Testing seven moments of one boson mode

The a are boson annihilation operators. Does any state have these means?
  (a) ⟨a⟩ = −0.48, ⟨a²⟩ = −0.16, ⟨a³⟩ = 0, ⟨a⁴⟩ = 0, ⟨a†a⟩ = 1.28, ⟨a†a²⟩ = −0.64, ⟨a†²a²⟩ = 0.44
  (b) ⟨a⟩ = 0.3, ⟨a²⟩ = −0.4, ⟨a³⟩ = 0, ⟨a⁴⟩ = 0, ⟨a†a⟩ = 1.7, ⟨a†a²⟩ = 0.4, ⟨a†²a²⟩ = 1.6
  (c) ⟨a⟩ = 0.6, ⟨a²⟩ = 1.08, ⟨a³⟩ = −0.34, ⟨a⁴⟩ = 1.5, ⟨a†a⟩ = 0.62, ⟨a†a²⟩ = 0.1, ⟨a†²a²⟩ = 2.5
  (d) ⟨a⟩ = −0.9, ⟨a²⟩ = 0.8, ⟨a³⟩ = −0.6, ⟨a⁴⟩ = 0, ⟨a†a⟩ = 2.3, ⟨a†a²⟩ = −1.4, ⟨a†²a²⟩ = 4

(a) For A = x₁ + x₂·a + x₃·a†² + x₄·a² with real x, every state has ⟨A†A⟩ = xᵀMx ≥ 0. Here Mᵢⱼ is the real part of ⟨Oᵢ†Oⱼ⟩, for the operators O in A. The given means are real, so the adjoint of each operator has the same mean:
  M₁₁ = 1; M₁₂ = ⟨a⟩; M₁₃ = ⟨a²⟩; M₁₄ = ⟨a²⟩
  M₂₂ = ⟨a†a⟩; M₂₃ = ⟨a³⟩; M₂₄ = ⟨a†a²⟩
  M₃₃ = 2 + 4⟨a†a⟩ + ⟨a†²a²⟩; M₃₄ = ⟨a⁴⟩
  M₄₄ = ⟨a†²a²⟩
With the given numbers, M = [[1, −0.48, −0.16, −0.16], [−0.48, 1.28, 0, −0.64], [−0.16, 0, 7.56, 0], [−0.16, −0.64, 0, 0.44]]. No principal 2 × 2 minor is negative. Completing squares,
  25xᵀMx = (1/189)(−4x₁ + 189x₃)² + (1/2)(−3x₁ + 8x₂ − 4x₄)² + (1/3)(−10x₁ + 3x₄)² − (4883/378)x₁².

The squared forms are independent, so a negative coefficient makes xᵀMx negative for some x, and no state has these means. For example, A = 1 + a + 2a² demands 1 + 2⟨a⟩ + 4⟨a²⟩ + ⟨a†a⟩ + 4⟨a†a²⟩ + 4⟨a†²a²⟩ ≥ 0, but 1 + 2·(−0.48) + 4·(−0.16) + 1.28 + 4·(−0.64) + 4·0.44 = −0.12.

(b) With the given numbers, M = [[1, 0.3, −0.4, −0.4], [0.3, 1.7, 0, 0.4], [−0.4, 0, 10.4, 0], [−0.4, 0.4, 0, 1.6]]. Completing squares,
  10xᵀMx = (2/13)(−x₁ + 26x₃)² + (−x₁ + x₂ + 4x₄)² + (x₁ + 4x₂)² + (102/13)x₁².

No square has a negative coefficient, which proves nothing by itself. But the means are those of (−1 + a† + 2a†²)|0⟩, of squared norm 10.

(c) With the given numbers, M = [[1, 0.6, 1.08, 1.08], [0.6, 0.62, −0.34, 0.1], [1.08, −0.34, 6.98, 1.5], [1.08, 0.1, 1.5, 2.5]]. Completing squares,
  50xᵀMx = (2/25)(25x₁ + 15x₂ + 27x₃ + 27x₄)² + (1/325)(65x₂ − 247x₃ − 137x₄)² + (2/32175)(1287x₃ − 1093x₄)² − (84080/1287)x₄².

No state has these means: A = 5 − 5a − 2a² − a†² demands 27 − 50⟨a⟩ − 30⟨a²⟩ + 29⟨a†a⟩ + 10⟨a³⟩ + 20⟨a†a²⟩ + 4⟨a⁴⟩ + 5⟨a†²a²⟩ ≥ 0, but 27 − 50·0.6 − 30·1.08 + 29·0.62 + 10·(−0.34) + 20·0.1 + 4·1.5 + 5·2.5 = −0.32.

(d) With the given numbers, M = [[1, −0.9, 0.8, 0.8], [−0.9, 2.3, −0.6, −1.4], [0.8, −0.6, 15.2, 0], [0.8, −1.4, 0, 4]]. Completing squares,
  10xᵀMx = (1/10)(4x₁ − 7x₂ + 20x₄)² + (1/210)(42x₁ − 31x₂ + 40x₃)² + (1/1491)(142x₂ − x₃)² + (10251/71)x₃².

The means pass, and are those of (1 − a† + a†² − a†³)|0⟩, of squared norm 10.